Raising a lower bound a few Pauli strings at a time: 6 electrons in 6 orbitals of metaboric acid with its B–O3 bond stretched to 1.85 Å

Metaboric acid (BHO₂, SMILES OB=O, with its heavy atoms numbered from the left), with its B–O3 bond stretched from 1.20 to 1.85 Å. It lies in the xy plane. We keep 6 electrons in 6 localized RHF/def2-SVP orbitals, and freeze the other 16. Filled in the mean field: 1 = σ(B–O3), 2 = pz(O3), 3 = px(O3). Empty: 4 = p(B), 5 = pz(B), 6 = σ*(B–O3).

We keep only the states in which each of the orbital pairs (1, 6), (2, 5) and (3, 4) holds one up and one down electron. Each electron is then a qubit, which is 0 in the first orbital of its pair and 1 in the second. Qubits 1, 2 and 3 are the pairs' up electrons, and 4, 5 and 6 their down electrons. Leaving out states can only raise the energy, so a lower bound for these qubits is not one for the whole active space. In Pauli strings, with rounded coefficients in millihartree and without its constant or any very small terms, H is defined as the average of this sum and its image under the exchange of qubits 1 ↔ 4, 2 ↔ 5 and 3 ↔ 6:
762 X1 − 142 Z1 + 267 X2 − 935 Z2 + 288 X3 − 905 Z3 + 91 X1X2 − 197 X1Z2 − 8 Y1Y2 + 34 Z1X2 − 86 Z1Z2 + 97 X1X3 − 194 X1Z3 − 8 Y1Y3 + 37 Z1X3 − 85 Z1Z3 + 152 X1X4 + 122 X1Z4 + 33 Z1Z4 + 116 X1X5 − 249 X1Z5 + 52 Z1X5 − 98 Z1Z5 + 125 X1X6 − 245 X1Z6 + 55 Z1X6 − 96 Z1Z6 + 52 X2X3 − 103 X2Z3 − 112 Z2X3 + 230 Z2Z3 + 33 X2X5 − 137 X2Z5 + 154 Z2Z5 + 59 X2X6 − 113 X2Z6 − 124 Z2X6 + 255 Z2Z6 + 38 X3X6 − 144 X3Z6 + 149 Z3Z6

E₀ is the lowest eigenvalue of this H. Its energy is linear in the moments, the expectation values of Pauli strings. As H is real, we can take the state to be real, so that strings with an odd number of Y's have moment zero. We also average the state over the exchange, so that a string and its image have the same moment. Minimizing ⟨H⟩ over all values of the moments that meet a chosen set of necessary conditions is a semidefinite program, and gives a lower bound (the moment or sum-of-squares hierarchy, or bootstrap).

The conditions that we impose are:
- Box bounds: every moment is within ±1.
- The square O†O has ⟨O†O⟩ ≥ 0 for every real combination O of the operators in a chosen basis, so that their moment matrix ⟨A†B⟩ is positive semidefinite. The basis can hold 1 and any string on one or two qubits, times i if it has an odd number of Y's. Products follow from X² = Y² = Z² = 1, XY = iZ, YZ = iX and ZX = iY. A moment enters the program when it first appears in H or in a condition, so a larger basis can bring new unknowns. So we test a candidate on the known part of its matrix, leaving out the operators whose products with it are new moments.

This H is small enough to diagonalize, so we do that first. To make a trial state, we take the main kets of the exact lowest state, and optimize and round their amplitudes. This trial state, which we don't normalize, gives an upper bound. Its kets give the qubits in order, with Z = 1 on 0 and Z = −1 on 1.
ψ = 100|000000⟩ + 15|001000⟩ + 15|000001⟩ − 13|100100⟩ − 13|001100⟩ − 13|100001⟩ + 12|010000⟩ + 12|000010⟩ − 11|010100⟩ − 11|100010⟩ − 9|100000⟩ − 9|000100⟩ − 7|101000⟩ − 7|000101⟩ − 6|110000⟩ − 6|000110⟩ − 6|001001⟩ − 5|010010⟩ − 3|011000⟩ − 3|001010⟩ − 3|010001⟩ − 3|000011⟩ + 2|111100⟩ + 2|101110⟩ + 2|101001⟩ + 2|110101⟩ + 2|001101⟩ + 2|101101⟩ + 2|100111⟩ + |110010⟩ + |010110⟩ + |110110⟩
Its energy is U ≈ −1595.070, and its correlation energy, counted from its first ket, is 69. By the gap we mean U minus the lower bound, and by a gain or loss a rise or fall of the lower bound. We also use E₀ to judge our progress and decide when to stop.

We start with these operators in the basis:
Basis: 1, X1, Z1, X2, Z2, X3, Z3, X4, Z4, X5, Z5, X6, Z6
The bound is then −1985.

At each step we look for single operators or small groups that would rule out the current minimizer, and shortlist them, mainly by cheap estimates that use ψ. We try each candidate by solving again, and keep the one that raises the bound most per operator. Those that we show or work through are picked afterwards: the winner, and a sample that favours large gains and violations. Choices are made before rounding, and ties or very near ties are broken arbitrarily. Gains, losses and computed bounds follow from the rounded gaps, so a very small gain or loss shows as zero. Moments, matrix entries, weights and other diagnostics are each rounded from unrounded values, so they can disagree in the last digits, or show as zero when small. Numbers are computed in floating point unless they are called proved. Proved bounds are rounded outwards, and the windows between them come from the printed numbers, as do percentages. By the minimizer we mean the optimal moments, taken near their analytic centre if they aren't unique.

The dual solution is a certificate: it writes ⟨H⟩ as the bound plus nonnegative terms, such as weighted squares. A term's slack is its value in ψ, so the slacks add up to the gap and show where the bound, or ψ, falls short. In a tight certificate, an operator's square can therefore have a large weight only if the operator nearly annihilates ψ. A certificate's split into squares isn't unique, so squares that we quote in different places can come from different splits. If a square averages to −v at the minimizer, forcing it up to zero should raise the bound by about kv²/2, where k is its stiffness. A new operator often gains more than that, since it allows other squares too. One extra solve gives the stiffness of every square: 1/k = gᵀ(∇²Φ)⁻¹g, where g is the gradient of that average with respect to the independent moments, and Φ = −μ Σ log det is the interior-point solver's barrier, summed over the blocks and scalar inequalities, at the central path's point with μ = gap/200.

Step 1. The gap is 390. We try 30 candidates, and show 10.
Terms with most slack, taking at most one from each block: the square of X1 + X4 − 0.84 Z2 + 2.3 + … with weight 80 has 151.
(a) The minimizer has ⟨Y1Y3⟩ = 1 (0.15 in ψ; coefficient −8 in ⟨H⟩, counting every term with this moment), ⟨X1Z3⟩ = −0.80 (−0.18 in ψ; coefficient −194 in ⟨H⟩) and ⟨Z1X3⟩ = 0.80 (0.24 in ψ; coefficient 37 in ⟨H⟩). For O = Z1 + iX1Y3 − 0.9 X3,
⟨O†O⟩ = 2.81 − 2⟨Y1Y3⟩ − 1.8⟨Z1X3⟩ + 1.8⟨X1Z3⟩ = 2.81 − 2.00 − 1.44 − 1.44 = −2.07, against 1.8 in ψ.
Adding iX1Y3 would give the enlarged matrix the lowest eigenvalue −1.0, whose eigenvector's square has stiffness 85, which suggests a gain of 43. It gains 62.
(b) The minimizer has ⟨X1X5⟩ = −1.00 (−0.18 in ψ; coefficient 116 in ⟨H⟩) and ⟨Z1⟩ = 0.91. For O = X1 + 0.7 iY1 + 0.7 X5,
⟨O†O⟩ = 1.98 − 1.4⟨Z1⟩ + 1.4⟨X1X5⟩ = 1.98 − 1.27 − 1.40 = −0.69, against 0.48 in ψ.
Adding iY1 would give eigenvalue −0.55 and stiffness 2100, so we expect 318. It gains 213.
Gains from other candidates: iY1 and iY2 → 283; iY1 and iY3 → 287; iY4 → 213; iY1X3 → 66; iY1X4 → 106; iY1Z4 → 99; Z1X4 → 57; iZ4Y6 → 79.
We keep iY1. To see why iY1 and X1 go together, note that iY1|000000⟩ = −X1|000000⟩. So this ket of ψ is annihilated by iY1 + X1. Its square averages to 0.22 in ψ, against 1.0 for iY1 alone. The new certificate has iY1 in the square of X1 + 0.87 iY1 + 0.44 Z1 + 1.04 + …, with weight 208, and its cross terms with iY1 supply 158 of the coefficient 762 of ⟨X1⟩ in ⟨H⟩.

Step 2. The gap is 176.6. We try 30 candidates, and show 11.
Terms with most slack: the square of Z6 + 0.98 Z5 + 0.92 Z3 − 2.47 + … with weight 54 has 86.
(a) The minimizer has ⟨X2X3⟩ = 1.00 (0.01 in ψ; coefficient 52 in ⟨H⟩), ⟨Y1Y3⟩ = 1 (0.15 in ψ; coefficient −8 in ⟨H⟩) and ⟨Z3⟩ = 0.88. For O = X3 + iY3 − 0.7 iY1 − 0.7 X2,
⟨O†O⟩ = 2.98 − 2⟨Z3⟩ − 1.4⟨X2X3⟩ − 1.4⟨Y1Y3⟩ = 2.98 − 1.76 − 1.40 − 1.40 = −1.58, against 0.93 in ψ.
Adding iY3 would give eigenvalue −0.80 and stiffness 280, so we expect 90. It gains 73.6.
(b) The minimizer has ⟨Y1Y2⟩ = 1 (0.13 in ψ; coefficient −8 in ⟨H⟩) and ⟨Z2⟩ = 0.89. For O = iY2 − 0.7 iY1 + 0.7 X2,
⟨O†O⟩ = 1.98 − 1.4⟨Y1Y2⟩ − 1.4⟨Z2⟩ = 1.98 − 1.40 − 1.25 = −0.67, against 0.48 in ψ.
Adding iY2 would give eigenvalue −0.80 and stiffness 280, so we expect 90. It gains 69.7.
Gains from other candidates: iY4 and iY5 → 69.7; iY5 → 62.8; iY2Z6 → 38.9; iZ2Y6 → 42.3; iY3Z5 → 42.3; Z3X6 → 36.2; iY4X5 → 9.5; iY4X6 → 9.5; iZ5Y6 → 51.4.
We keep iY3. Note that iY3|000000⟩ = −X3|000000⟩. So this ket of ψ is annihilated by iY3 + X3. Its square averages to 0.17 in ψ, against 1.0 for iY3 alone. The new certificate has iY3 in the square of Z3 − 0.68 X3 − 0.65 iY3 − 1.73 + …, with weight 85.

Step 3. The gap is 103.0. We try 30 candidates, and show 9.
(a) The minimizer has ⟨X2Z5⟩ = 0.86 (0.22 in ψ; coefficient −137 in ⟨H⟩) and ⟨Z2⟩ = 0.87. For O = X5 − 0.7 Z2 + 0.7 iY5,
⟨O†O⟩ = 1.98 − 1.4⟨X2Z5⟩ − 1.4⟨Z2⟩ = 1.98 − 1.20 − 1.22 = −0.44, against 0.35 in ψ.
Adding iY5 would bring in the new moments ⟨Y1Y5⟩ and ⟨Y2Y6⟩, and give eigenvalue −0.46 and stiffness 2700, so we expect 286, except that a gain can't exceed the gap. It gains 55.6.
(b) The minimizer has ⟨Y1Y2⟩ = 1 (0.13 in ψ; coefficient −8 in ⟨H⟩), ⟨Z1⟩ = 0.77 and ⟨X1X2⟩ = 0.20. For O = iY2 − 0.9 iY1 − 0.6 X1 + 0.6 X2,
⟨O†O⟩ = 2.53 − 1.8⟨Y1Y2⟩ − 1.2⟨Z2⟩ − 1.08⟨Z1⟩ − 0.72⟨X1X2⟩ = 2.53 − 1.80 − 1.04 − 0.83 − 0.14 = −1.28, against 0.26 in ψ.
Adding iY2 would bring in the new moment ⟨Y2Y3⟩, and give eigenvalue −0.76 and stiffness 430, so we expect 124, except that a gain can't exceed the gap. It gains 62.5.
Gains from other candidates: iY4 and iY5 → 62.5; iY1Z2 → 9.9; iZ1Y2 → 30.3; iY2Z3 → 31.2; iZ2Y4 and iZ2Y5 → 45.2; Z2X5 → 34.7; iY2Z6 → 24.1.
We keep iY2. Note that iY2|000000⟩ = −X2|000000⟩. So this ket of ψ is annihilated by iY2 + X2. Its square averages to 0.12 in ψ, against 1.0 for iY2 alone. The new certificate has iY2 in the square of Z2 − 0.85 iY2 − 0.8 X2 − 1.7 + …, with weight 62.

Step 4. The gap is 40.5. We try 30 candidates, and show 10.
Terms with most slack: the square of Z5 + 0.97 Z6 + 0.94 Z3 − 2.79 + … with weight 74 has 24.
(a) The minimizer has ⟨X1Z6⟩ = −0.01 (−0.15 in ψ; coefficient −245 in ⟨H⟩), ⟨X1⟩ = −0.26 and ⟨Z3⟩ = 0.82. For O = X1 − Z6 − X1Z6 + 1,
⟨O†O⟩ = 4 − 4⟨X1Z6⟩ − 4⟨Z3⟩ + 4⟨X1⟩ = 4.00 + 0.04 − 3.28 − 1.04 = −0.28, against 0.074 in ψ.
Adding X1Z6 would bring in 8 new moments, and give eigenvalue −0.10 and stiffness 560, so we expect 2.8. It gains 2.1.
(b) The minimizer has ⟨Z2Z3⟩ = 0.966 (0.86 in ψ) and ⟨X2X5⟩ = −0.334 (−0.04 in ψ; coefficient 33 in ⟨H⟩). For O = X2 + 0.9 iY2Z3 + 0.3 X5,
⟨O†O⟩ = 1.9 − 1.8⟨Z2Z3⟩ + 0.6⟨X2X5⟩ = 1.900 − 1.739 − 0.200 = −0.039, against 0.33 in ψ.
Adding iY2Z3 would bring in the new moment ⟨Y1Y2Z3⟩, and give eigenvalue −0.12 and stiffness 590, so we expect 4.2. It gains 3.8.
Gains from other candidates: iY1Z4 → 1.3; Z1Z4 → 3.6; iX2Y3 and iY2X3 → 6.1; Z2Z5 → 9.4; Z2Z6 → 6.9; Z3X4 → 2.0; Z3Z5 → 6.9; Z3Z6 → 10.1.
We keep Z3Z6. Note that Z3Z6|000000⟩ = Z3|000000⟩. So this ket of ψ is annihilated by Z3Z6 − Z3. Its square averages to 0.17 in ψ, against 1.0 for Z3Z6 alone. The new certificate has Z3Z6 in the square of Z3 + 0.92 Z6 − 0.91 Z3Z6 − 0.86 + …, with weight 17.

Step 5. The gap is 30.4. We try 29 candidates, and show 9.
The minimizer has ⟨Z2Z6⟩ = 0.54 (0.86 in ψ), ⟨Z2⟩ = 0.85 and ⟨Z3⟩ = 0.87. For O = Z2 + Z6 − Z2Z6 − 1,
⟨O†O⟩ = 4 + 4⟨Z2Z6⟩ − 4⟨Z3⟩ − 4⟨Z2⟩ = 4.00 + 2.16 − 3.48 − 3.40 = −0.72, against 0.017 in ψ.
Adding Z2Z6 would bring in 7 new moments, and give eigenvalue −0.24 and stiffness 480, so we expect 14. It gains 5.8.
Gains from other candidates: X1Z6 → 1.3; Z2X4 → 0.7; X2Z5 → 1.5; iY2Z5 → 0.7; X3Z5 → 2.6; X3Z5, iY3Z5 and iY3Z6 → 7.1; Z3Z5 → 5.8; X3Z6 → 2.2.
We keep Z2Z6. Note that Z2Z6|000000⟩ = Z6|000000⟩. So this ket of ψ is annihilated by Z2Z6 − Z6. Its square averages to 0.12 in ψ, against 1.0 for Z2Z6 alone. The new certificate has Z2Z6 in the square of Z6 − 0.59 Z2Z6 + 0.54 Z2 − 0.89 + …, with weight 37.

Step 6. The gap is 24.60. We try 29 candidates, and show 9.
The minimizer has ⟨Z2Z5⟩ = 0.52 (0.89 in ψ) and ⟨Z2⟩ = 0.86. For O = Z2 + Z5 − Z2Z5 − 1,
⟨O†O⟩ = 4 + 4⟨Z2Z5⟩ − 8⟨Z2⟩ = 4.00 + 2.08 − 6.88 = −0.80, against 0.037 in ψ.
Adding Z2Z5 would bring in 4 new moments, and give eigenvalue −0.28 and stiffness 150, so we expect 5.9. It gains 5.47.
Gains from other candidates: X1X2 and iX1Y2 → 1.28; Z1Z4 → 1.87; Z1X5 → 0.36; Z2Z4 → 0.45; X2Z5 and iY2Z5 → 6.21; iY2Z6 → 0.95; Z3Z5 → 0.32; iY3Z6 → 1.26.
We keep Z2Z5.

Step 7. The gap is 19.13. We try 29 candidates, and show 9.
The minimizer has ⟨Z2Z3⟩ = 0.67 (0.86 in ψ), ⟨Z2⟩ = 0.91 and ⟨Z3⟩ = 0.88. For O = Z5 + Z6 − Z5Z6 − 1,
⟨O†O⟩ = 4 + 4⟨Z2Z3⟩ − 4⟨Z3⟩ − 4⟨Z2⟩ = 4.00 + 2.68 − 3.52 − 3.64 = −0.48, against 0.017 in ψ.
Adding Z5Z6 would bring in 6 new moments, and give eigenvalue −0.24 and stiffness 370, so we expect 11. It gains 4.20.
Gains from other candidates: Z1Z2 → 0.02; Z1Z4 → 1.82; iY2Z3 → 3.66; iZ2Y3 → 4.15; Z2Z3 → 4.15; X2Z5 → 0.42; iY2Z5 → 0.48; iZ2Y5 → 0.66.
We keep Z5Z6.

Step 8. The gap is 14.93. We try 29 candidates, and show 6.
Terms with most slack: the square of X1 − 0.87 Z6 − 0.84 Z5 + 1.88 + … with weight 108 has 8.6.
add | lowest eigenvector of the enlarged matrix | eigenvalue −v | eigenvector's square in ψ | k | kv²/2 | gain
X1X4 | 0.4 Z4 + 0.4 Z1 − 0.3 X1X4 − 0.7 + … | −0.070 | 0.054 | 1400 | 3.4 | 1.32
X1Z4, iY1Z4 | 0.5 X1 − 0.5 X1Z4 + 0.5 iY1 − 0.5 iY1Z4 + … | −0.19 | 0.066 | 310 | 5.6 | 1.47
iY1Z4 | 0.7 iY1 + 0.5 X1 − 0.3 iY1Z4 + 0.3 Z4 + … | −0.018 | 0.070 | 2100 | 0.34 | 0.31
Z1Z4 | 0.5 Z1 + 0.5 Z4 − 0.5 Z1Z4 − 0.5 + … | −0.19 | 0.065 | 310 | 5.6 | 1.06
iY2Z5 | 0.6 Z2Z5 − 0.4 Z2 + 0.4 iY2Z5 − 0.3 iY2 + … | −0.028 | 0.014 | 1300 | 0.51 | 0.66
X3Z6 | 0.5 Z3 − 0.5 Z3Z6 − 0.4 X3 + 0.4 X3Z6 + … | −0.037 | 0.0087 | 1000 | 0.68 | 1.09
We keep X1X4.

Step 9. The gap is 13.61. We try 29 candidates, and show 6.
add | eigenvector | −v | in ψ | k | kv²/2 | gain
X1Z4 | 0.6 X1 − 0.3 X1Z4 + 0.3 iY1 + 0.5 + … | −0.013 | 0.041 | 1700 | 0.14 | 0.16
X1Z6 | 0.6 X1 − 0.5 X1Z6 + 0.3 Z3 + 0.3 + … | −0.061 | 0.029 | 49 | 0.09 | 0.16
X2Z6 | 0.5 Z2Z6 − 0.4 Z3Z6 + 0.3 Z3 − 0.2 X2Z6 + … | −0.011 | 0.016 | 3100 | 0.19 | 0.26
Z3X4 | 0.5 X4 − 0.5 Z3X4 + 0.4 Z6 − 0.3 Z4 + … | −0.055 | 0.027 | 39 | 0.06 | 0.06
X3Z6 | 0.5 Z3 − 0.5 Z3Z6 − 0.4 X3 + 0.4 X3Z6 + … | −0.037 | 0.0087 | 1000 | 0.68 | 1.10
Z3X6 | 0.5 Z3 − 0.5 Z3Z6 + 0.4 Z3X6 − 0.3 X6 + … | −0.038 | 0.0092 | 1200 | 0.87 | 1.11
We keep Z3X6. The new certificate has Z3X6 in the square of Z3Z6 − 0.97 Z3 − 0.9 Z6 − 0.42 Z3X6 + …, with weight 19.

In tables, O combines the new operators, and perhaps some already in the basis, so that its square has a negative average at the minimizer.

Steps 10 to 19, showing only what we keep:
step | gap | add | O | ⟨O†O⟩ | in ψ | gain
10 | 12.50 | Z2X5 | Z6 − Z2Z6 + 0.7 X5 − 0.7 Z5 − 0.7 Z2X5 + 0.7 Z2Z5 | −0.11 | 0.035 | 0.96
11 | 11.54 | iY1X4 | X1X4 − 0.8 X5 + 0.8 iY1X4 + 0.8 Z2X5 + 0.4 Z3Z6 | −0.25 | 0.30 | 0.61
12 | 10.93 | iY4 | (no short one found with round coefficients and a sizeable violation) | – | – | 1.24
13 | 9.69 | iY3Z4 | (no short one found with round coefficients and a sizeable violation) | – | – | 1.73
14 | 7.96 | Z2X6 | Z2 − Z3 − 0.9 Z2Z6 + 0.9 Z3Z6 + 0.5 Z2X6 − 0.5 Z3X6 | −0.036 | 0.036 | 0.93
15 | 7.03 | iY2Z4 | (no short one found with round coefficients and a sizeable violation) | – | – | 0.56
16 | 6.47 | X5X6 | Z5Z6 − 0.9 Z5 − 0.9 Z6 + 0.2 X5X6 + 0.8 | −0.018 | 0.012 | 0.40
17 | 6.07 | iY1Z4 | (no short one found with round coefficients and a sizeable violation) | – | – | 0.37
18 | 5.70 | iZ1Y4 | X1 − X4 + iY1Z4 − iZ1Y4 + 0.3 Z3 − 0.3 Z6 | −0.010 | 0.074 | 0.36
19 | 5.34 | iY2Z6 | Z2 − Z2Z6 + 0.9 Z6 + 0.4 iY2 − 0.4 iY2Z6 − 0.9 | −0.021 | 0.021 | 0.24

Step 20. The gap is 5.10. We try 32 candidates, and show 7.
Terms with most slack: the square of X4 + 0.67 X3 + 0.64 iY4 + 1.17 + … with weight 110 has 2.5.
Gains from some candidates: iX1Y5 and iY1X5 → 0.10; X2X3 and iY2X3 → 0.06; X2Z4 → 0.01; X2X6 → 0.14; Y2Y6 → 0.14; X3Z4 → 0.01; iY3Z6 → 0.16.
A larger group can help where its members can't. So when progress is slow, we may also add many of a block's operators at once, and repeatedly drop those that the certificate needs least. Of the groups along the way that are small enough for one step (never over 14) and keep over 15% of the gain that the pruning starts with, we take the one that gains most per operator. Blocks that lack fewer than four operators are left out. A dash means that the operators added gain too little to be worth pruning, or that pruning left no such group. The pruning starts from only 40 of the missing operators.
missing operators | gain from all | group left by pruning | its gain | per operator
122 | 3.59 | iY5, iX1Y4, iY1Z6, iZ2Y4, iZ2Y5, X2Z6, iZ3Y4, X3Z6, iY3Z6 | 1.89 | 0.21
We keep iY5, iX1Y4, iY1Z6, iZ2Y4, iZ2Y5, X2Z6, iZ3Y4, X3Z6 and iY3Z6.

With 28 operators added, the bound is −1598.28 and the gap is 3.21. We stop here to keep the program small.

Putting every allowed operator into the basis would leave a gap of 1.510.

To see which of the first 18 choices still matter, we take each out of the final basis in turn:
operators | gain when added | loss if removed now
iY1 | 213 | 1.32
iY3 | 73.6 | 3.42
iY2 | 62.5 | 0.54
Z3Z6 | 10.1 | 0.04
Z2Z6 | 5.8 | 0.03
Z2Z5 | 5.47 | 0.04
Z5Z6 | 4.20 | 1.64
X1X4 | 1.32 | 0.00
Z3X6 | 1.11 | 0.02
Z2X5 | 0.96 | 0.27
iY1X4 | 0.61 | 0.31
iY4 | 1.24 | 2.64
iY3Z4 | 1.73 | 0.21
Z2X6 | 0.93 | 0.04
iY2Z4 | 0.56 | 0.14
X5X6 | 0.40 | 0.19
iY1Z4 | 0.37 | 0.15
iZ1Y4 | 0.36 | 0.10

The sum-of-squares certificate for the conditions that we chose, rounded to rational numbers and verified in exact arithmetic, proves E₀ ≥ −1598.29. These are some of its main squares:
weight | operator | slack
106 | X3 + 0.94 iY3 + 0.43 X4 + 0.97 + … | 0.99
86 | X1 + 0.9 X4 + 0.82 iY1 + 1.14 + … | 0.71
70 | iY2 + 0.96 X2 − 0.41 iY2Z6 + 0.6 + … | 0.47
49 | Z4 + 0.84 iY4 + 0.46 iY1X4 − 0.42 iZ2Y4 + … | 0.40
41 | iY2Z6 + 0.94 X2Z6 + 0.19 Z2Z6 + 0.33 + … | 0.31
29 | iY5 + 0.94 X5 − 0.83 iZ2Y5 − 0.77 Z2X5 + … | 0.06

With the trial state, we have proved −1598.29 ≤ E₀ ≤ −1595.06, a window of 3.23, or 4.7% of ψ's correlation energy. Our earlier diagonalization gave E₀ ≈ −1596.58, so the lower bound is off by 1.71 and the upper by 1.52.